Two proposed lower bounds for BeLi⁶⁺ at R = 0.45

In atomic units and in the continuum, h = −∇²/2 − 4/r₁ − 3/r₂, with the centres fixed 0.45 apart. E is its lowest level.
Test these claims.
(a) The first atom has at least −8, and by Newton's theorem its cloud feels at most 3/0.45 from the other centre, so E ≥ −8 − 3/0.45.
(b) exp(−4r₁ − 3r₂) has the local energy −25/2 − 12·cos θ, with θ the angle at the electron. Where r₁ = r₂ = 0.45, θ = 60°, and the electron is mostly closer, so E ≥ −25/2 − 6.

Final and intermediate bounds are rounded outwards (lower ones down, upper ones up), with their coefficients and those of P rounded in the safe direction. The gap comes from the printed bounds.

1. A bound that holds. Put ξ = (r₁ + r₂)/0.45, η = (r₂ − r₁)/0.45, x = (1 − η)/2 and ψ = (ξ + c)^σ·e^(βη − pξ)P(x), with σ = 3.15/(2p) − 1. Then hψ/ψ + 2p²/0.45² = (GP/P − f)/(2r₁r₂), where y = 1/(ξ + c),
f = σ[2pc + σ + 1 − 2(p(c² − 1) + cσ)y + (σ − 1)(c² − 1)y²] and GP = x(1 − x)(4(p² − β²)P + 4βP′ − P″) + (1 − 2x)((2β − 0.45)P − P′).
By Barta's inequality, P > 0 and GP ≥ P·max f prove that h is at least −2p²/R², with R the distance between the centres. P comes from the power series, and a polynomial is nonnegative on [0, 1] if its coefficients' running sums are.
At p = 1.26, σ = 3.15/2.52 − 1 = 0.25, and c = 0.9 gives f ≤ 0.880 + 0.008y + 0.036y² ≤ 0.895 for 0 < y ≤ 1/1.9.
With β = 0.4, P = 1 − 0.55x + 0.83x² − 0.05x³ + 0.24x⁴ has GP − 0.895P = 0.005 + 0.01015x + 0.04753x² − 0.009398x³ + 1.455048x⁴ − 0.047984x⁵ − 1.370496x⁶, with running sums 0.005, 0.01515, 0.06268, 0.053282, 1.50833, 1.460346, 0.08985.
So E ≥ −2·1.26²/0.45² = −15.68.

2. A trial state. Take e^(−1.15ξ)Y with Y = 1 + 0.3η + 0.3η². The volume element is (ξ² − η²)dξ dη. So for charges Z₁ and Z₂ and a decay rate w in ξ, ⟨h⟩ = 2⟨w²(ξ² − 1) + (1 − η²)Y′²/Y² − R(Z₁ + Z₂)ξ − R(Z₁ − Z₂)η⟩/(R²⟨ξ² − η²⟩), with separate averages over ξ and η. The weight e^(−2.3ξ) on ξ > 1 gives ⟨ξ⟩ = 33/23 and ⟨ξ²⟩ = 1189/529. Also
Y² = 1 + 0.6η + 0.69η² + 0.18η³ + 0.09η⁴ and (1 − η²)Y′² = 0.09 + 0.36η + 0.27η² − 0.36η³ − 0.36η⁴.
The weight Y² has mean 1.248 on |η| < 1, and gives ⟨η⟩ = 59/312, ⟨η²⟩ = 1271/3276 and ⟨(1 − η²)Y′²/Y²⟩ = 9/104. So
⟨h⟩ ≈ 2(1.15²·1.24764 + 0.0865385 − 3.15·1.43478 − 0.45·0.189103)/(0.45²(2.24764 − 0.387973)), and ⟨h⟩ ≤ −15.232.

3. The claims.
(a) comes to −14.667 (rounded down), and is false: the trial state lies at least 0.565 below it. Newton's theorem needs a spherical cloud, and the electron can move towards the other centre.
(b) comes to −18.5. That's true, as E ≥ −15.68, but the argument fails. Barta's bound needs the least local energy anywhere, however unlikely the place. On the axis beyond either centre θ = 0, which gives −49/2.

Result: −15.68 ≤ E ≤ −15.232. The gap is 2.9% of the trial state's total binding, 15.232.